Sums of squares for a spin-½ chain with XXZ, ZXX and Z terms

Each site n ∈ ℤ has a spin ½, with Pauli matrices Xₙ, Yₙ, Zₙ, and

H = Σₙ [XₙXₙ₊₁Zₙ₊₂ + ZₙXₙ₊₁Xₙ₊₂ + 0.25 Zₙ].

Bound the ground-state energy per site, e, by writing H as a constant plus squares.

Bounds are rounded outwards (lower ones down, upper ones up), but values after ≈ are rounded to the nearest. Gaps come from the printed numbers.

Term by term, e ≥ −2.25. Anticommuting terms do better, with a term shared among its translates where that helps: (0.5X₁X₂Z₃ + 0.5X₂X₃Z₄ + 0.25Z₂)² = 0.5625 and ((1/3)Z₁X₂X₃ + (1/3)Z₂X₃X₄ + (1/3)Z₃X₄X₅)² = 1/3, so e ≥ −0.75 − √(1/3) ≥ −1.328.

A square A†A has a nonnegative mean, and a Pauli string's lies in [−1, 1]. Write ≃ for equality once summed over translates.
A = 4 + Z₃ + 2X₁X₂Z₃ + 2X₂X₃Z₄ + 2X₃X₄Z₅ has A†A = 29 + 8Z₃ + 4X₁X₂ + 16X₁X₂Z₃ + 16X₂X₃Z₄ + 16X₃X₄Z₅ ≃ 29 + 8Z₁ + 4X₁X₂ + 48X₁X₂Z₃.
B = 4 + Z₃ − X₂X₃ + 2Z₁X₂X₃ + 2Z₂X₃X₄ + 2Z₃X₄X₅ has B†B = 30 − 4Z₁ + 8Z₃ − 8X₂X₃ + 4X₄X₅ + 16Z₁X₂X₃ + 16Z₂X₃X₄ + 16Z₃X₄X₅ ≃ 30 + 4Z₁ − 4X₁X₂ + 48Z₁X₂X₃.
The summand of H is then ≃ (1/48) A†A + (1/48) B†B − 59/48, so e ≥ −59/48 ≈ −1.2292.

Matrix-product states of bond dimension χ give e ≤ −1.023 (χ = 2), −1.095 (χ = 4) and −1.104 (χ = 8 to 32). From its unrounded means, the best has ⟨A†A⟩ = 3.1 and ⟨B†B⟩ = 2.85. With their weights these contribute 0.065 + 0.059 = 0.124, which up to rounding is its excess over −59/48. The best product state found has −0.919, which puts the correlation energy at about 0.185. Gaps to −1.104 below are fractions of that.

A semidefinite program finds the best squares built from all strings, of limited length, in a window of sites, with leftover terms of H bounded by their size:

most factors | most sites spanned | window | strings | e ≥ | gap | time
1 | 1 | 4 | 13 | −2.25 | 619% | 0.01 s
1 | 1 | 12 | 37 | −2.25 | 619% | 0.01 s
2 | 2 | 4 | 40 | −1.437 | 180% | 0.01 s
2 | 2 | 10 | 112 | −1.430 | 176% | 0.07 s
2 | 3 | 6 | 100 | −1.266 | 88% | 0.06 s
3 | 3 | 4 | 112 | −1.437 | 180% | 0.05 s
3 | 3 | 6 | 208 | −1.187 | 45% | 0.4 s
2 | 3 | 10 | 184 | −1.256 | 82% | 0.3 s
3 | 3 | 8 | 304 | −1.172 | 37% | 3 s
3 | 4 | 6 | 397 | −1.187 | 45% | 2 s

So −1.172 ≤ e ≤ −1.104. The lower bound comes from the row (3, 3, 8), by a separate certificate that is not printed.

uncertified mean | best row's optimum | trial state
XₙXₙ₊₁Zₙ₊₂ | −0.552 | −0.487
ZₙXₙ₊₁Xₙ₊₂ | −0.552 | −0.487
Zₙ | −0.270 | −0.522
XₙXₙ₊₁ | 0.233 | 0.419